A one-dimensional mixture of one Bose gas and one Fermi gas with contact repulsion

Spinless particles fill an infinite line, with ħ = 1, total density 1 and pair potentials λc δ(x − x′). We bound the ground-state energy per particle, E, at λ = 0.02, 0.2, 0.5 and 2.

Species | Density | Mass | c with A | c with B
A (boson) | 0.1 | 1 | 3 | 1
B (fermion) | 0.9 | 0.5 | 1 | –

Bounds on E and e(γ) are rounded outwards (lower ones down, upper ones up). Gaps come from the printed numbers.

A Lieb–Liniger gas of density n, inverse mass μ and coupling g has the energy density μn³e(γ)/2, with γ = g/(μn). Here e rises from γ at weak coupling to π²/3, and is enclosed from its integral equation, at the unrounded γ. The lowest state of any symmetry is bosonic, so this is a lower bound for any set of species that share μ and g. Split H into such pieces, where the μ's of those that hold a species add to at most its 1/mass, and the g's of those that hold a pair to at most its λc. The pieces' energies add to a lower bound. Like fermions never meet, so their coupling counts as ∞.

λ | Piece | n | μ | g | γ | e(γ) ≥ | Energy
0.02 | AB | 1 | 0.00084 | 0.02 | 23.8 | 2.80311 | 0.001177
0.02 | A | 0.1 | 0.99916 | 0.04 | 0.400 | 0.303130 | 0.000151
0.02 | B | 0.9 | 1.99916 | ∞ | ∞ | 3.28986 | 2.397301
So E ≥ 2.3986.
0.2 | AB | 1 | 0.0084 | 0.2 | 23.8 | 2.803110 | 0.0117731
0.2 | A | 0.1 | 0.9916 | 0.4 | 4.03 | 1.591357 | 0.0007890
0.2 | B | 0.9 | 1.9916 | ∞ | ∞ | 3.289868 | 2.3882409
So E ≥ 2.4008.
0.5 | AB | 1 | 0.021 | 0.5 | 23.8 | 2.803 | 0.0294
0.5 | A | 0.1 | 0.979 | 1 | 10.2 | 2.325 | 0.0011
0.5 | B | 0.9 | 1.979 | ∞ | ∞ | 3.289 | 2.3725
So E ≥ 2.403.
2 | AB | 1 | 0.084 | 2 | 23.8 | 2.803 | 0.1177
2 | A | 0.1 | 0.916 | 4 | 43.7 | 3.008 | 0.0014
2 | B | 0.9 | 1.916 | ∞ | ∞ | 3.289 | 2.2970
So E ≥ 2.416.

From above, a group of species shares one Lieb–Liniger wavefunction, with μ averaged over its particles and g over its pairs. Groups that overlap are independent, and add the mean field λc n n′ for each two of their species.

λ | Group | n | μ | g | γ | e(γ) ≤ | Energy
0.02 | A | 0.1 | 1 | 0.06 | 0.600 | 0.42582 | 0.00021
0.02 | B | 0.9 | 2 | ∞ | ∞ | 3.2899 | 2.39834
Mean field adds 0.00180, so E ≤ 2.4004.
0.2 | A | 0.1 | 1 | 0.6 | 6.00 | 1.9186 | 0.00096
0.2 | B | 0.9 | 2 | ∞ | ∞ | 3.2899 | 2.39834
Mean field adds 0.01800, so E ≤ 2.4173.
0.5 | A | 0.1 | 1 | 1.5 | 15.0 | 2.572 | 0.0013
0.5 | B | 0.9 | 2 | ∞ | ∞ | 3.290 | 2.3984
Mean field adds 0.0450, so E ≤ 2.445.
2 | A | 0.1 | 1 | 6 | 60.0 | 3.082 | 0.0015
2 | B | 0.9 | 2 | ∞ | ∞ | 3.290 | 2.3984
Mean field adds 0.1800, so E ≤ 2.580.

Method | λ = 0.02 | λ = 0.2 | λ = 0.5 | λ = 2
E ≥, pieces of one species (0.02 s per λ) | 2.3985 | 2.3992 | 2.399 | 2.399
E ≥, pieces of up to two species (0.02 s) | 2.3986 | 2.4008 | 2.403 | 2.416
E ≤, all independent | 2.4004 | 2.4173 | 2.445 | 2.580
E ≤, one group | 3.1254 | 3.1254 | 3.126 | 3.126
E ≤, all apart | 2.4761 | 2.6264 | 2.736 | 2.923
E ≤, best grouping | 2.4004 | 2.4173 | 2.445 | 2.580
best gap/upper bound | 0.075% | 0.68% | 1.7% | 6.4%